One proton and three neutrons in the 0f7/2 shell with a quadrupole force: bounds on the lowest I = 2, T = 1 level

One proton and three neutrons occupy one j = 7/2 orbit, a finite basis of 16 states. In MeV,
H = −n₀ − 0.81 n₁ − 0.47 n₂ − 0.05 n₃ + 0.33 n₄ + 0.52 n₅ + 0.33 n₆ − 0.47 n₇,
where n_J counts the pairs of angular momentum J = 0, …, 7 (isospin 1 for even J, 0 for odd). The pair energies are those of a pure quadrupole–quadrupole attraction, rounded. Bound E, the lowest of the three levels with total spin I = 2 and isospin T = 1.

Bounds are rounded outwards (lower ones down, upper ones up). Gaps and percentages come from the printed numbers.

⟨H⟩ depends only on the mean n_J ≥ 0, so minimizing it under any conditions that every state obeys bounds E from below. There are 4·3/2 = 6 pairs, so E ≥ 6·(−1) = −6. Written as a sum over pairs, T² fixes Y = n₀ + n₂ + n₄ + n₆ at T(T + 1)/2 + 3·4·2/8 = 4. Likewise I² fixes X = 2 n₁ + 6 n₂ + 12 n₃ + 20 n₄ + 30 n₅ + 42 n₆ + 56 n₇ at I(I + 1) + 4·2·j(j + 1) = 6 + 126 = 132. These sum rules give −4.31, at n₀ = 74/21, n₆ = 10/21 and n₇ = 2.

The square of the rank-k multipole operator (k = 2, …, 7) can't be negative. Recoupled into pairs, it is G_k = 4 + 2 Σ R_k(J) n_J ≥ 0, with R_k(J) = −8(−1)^J{7/2 7/2 J; 7/2 7/2 k} (a 6j symbol). The isovector one (k ≥ 1) is G′_k = 12 + 2 (Σ_(J even) − 3 Σ_(J odd)) R_k(J) n_J ≥ 0. The SO(5) quasi-spin Casimir gives n₀ = [(4 − v)(18 − v)/4 + t(t + 1) − 2]/8 at seniority v and reduced isospin t. State counting allows (v, t) = (2, 1) and (4, 1), with n₀ = 1 and 0, so n₀ ≤ 1.

Of these 14 inequalities the minimum violates five. Each step imposes the violated one that raises the bound most. Only the closest runners-up are named, and bounds come from the unrounded minima.
1. G₇ = 4 − (12870 n₀ − 10010 n₁ + 6006 n₂ − 2730 n₃ + 910 n₄ − 210 n₅ + 30 n₆ − 2 n₇)/6435 is −3.05 there. Imposing G₇ ≥ 0 gives E ≥ −3.30, at n₀ ≈ 2.57, n₁ ≈ 0.740, n₆ ≈ 1.43 and n₇ ≈ 1.26. In its place, n₀ ≤ 1 would give −3.31, G₃ (which was −2.7) would give −3.79 and G′₁ (which was −4.1) would give −3.91.
2. Imposing n₀ ≤ 1 gives E ≥ −3.09, at n₀ = 1, n₁ ≈ 0.254, n₂ ≈ 2.56, n₆ ≈ 0.436 and n₇ ≈ 1.75. In its place, G₃ (which was −3.0) would give −3.17 and G₅ (which was −1.5) would give −3.25.
3. G′₁ = 12 − (126 n₀ − 354 n₁ + 102 n₂ − 234 n₃ + 46 n₄ − 18 n₅ − 42 n₆ + 294 n₇)/63 is −0.59 there. Imposing G′₁ ≥ 0 gives E ≥ −3.06, at n₀ = 1, n₁ = 8/27, n₂ = 5/2, n₆ = 1/2 and n₇ = 46/27.
Now all 14 hold, and G₇ is no longer tight. The linear program's multipliers give a certificate, in which no term after the first is negative in this sector. Using Σ n_J = 6,
H = −8237/2700 + (941/1350) n₃ + (22/45) n₄ + (623/540) n₅ + (119/300) (1 − n₀) + (301/4800) G′₁ + (3893/5400) (Y − 4) + (197/10800) (X − 132) ≥ −8237/2700.
Leaving out one group at a time, the linear program falls to −3.17 without seniority and to −3.09 without the G′_k, and can spare the even-rank G_k or the odd-rank G_k.

Trial states in this sector bound E from above. The best I = 2, T = 1 vector in 38 determinants (8 ms), with n_J ≈ 0.55, 0.43, 1.76, 0.49, 0.66, 0.08, 1.03, 0.99, gives E ≤ −1.61. (A state of greatest G₂ does as well, to two decimals.) The best vector's excess of 1.45 MeV over −3.06 comes from the certificate's terms (multiplier times value in the unrounded state), led by (301/4800)·7.89 for G′₁ (34%), (941/1350)·0.492 for n₃ (24%), (22/45)·0.663 for n₄ (22%), (119/300)·0.448 for (1 − n₀) (12%) and (623/540)·0.0846 for n₅ (7%). The other 1% is rounding.

For O of the form a†a†a† (T1) or a†a†a (T2), the three-body terms of O†O + OO† ≥ 0 cancel, which leaves 37 matrix conditions on the n_J, of size ≤ 8. Step 3 violates six, above all T2 at rank 7/2 and isospin 1/2. That one implies −65 n₀ + 272 n₁ − 30 n₂ + 148 n₃ + 21 n₄ + 45 n₅ + 57 n₆ − 28 n₇ ≥ 0, where step 3 has −79, and this cut alone gives −2.90. With all 37, a minimum (uncertified) has n_J ≈ 0.98, 0.50, 2.16, 0.02, 0.04, 0.00, 0.82, 1.47.
conditions | E ≥ | gap | time
sum rules | −4.31 | 139% | <1 ms
linear program | −3.06 | 75% | 1 ms
+ T1 | −3.06 | 75% | 20 ms
+ T2 | −2.82 | 62% | 40 ms
Gaps to the upper bound are shares of the 1.94 MeV of binding below 0.33, the mean energy of all T = 1 states. So −2.82 ≤ E ≤ −1.61 MeV, with the lower bound from the T2 row, whose own certificate isn't printed.

Nearby spins have these numbers of levels, two lower bounds and upper bound.
I | levels | linear program | + T1, T2 | E ≤
1 | 3 | −3.03 | −2.81 | −1.72
2 | 3 | −3.06 | −2.82 | −1.61
3 | 5 | −2.85 | −2.66 | −1.29
4 | 4 | −2.80 | −2.55 | −1.01
5 | 5 | −2.52 | −2.35 | −0.74
6 | 4 | −2.40 | −2.12 | −1.59
7 | 4 | −2.04 | −1.84 | −0.92
8 | 2 | −1.45 | −1.30 | −0.11
The lowest T = 1 level lies at or below −1.72. Run on all 11 possible spins, listed or not, the linear program leaves I ≤ 7 for it, the least bound among the rest being −1.45 at I = 8. Adding T1 and T2 excludes no more.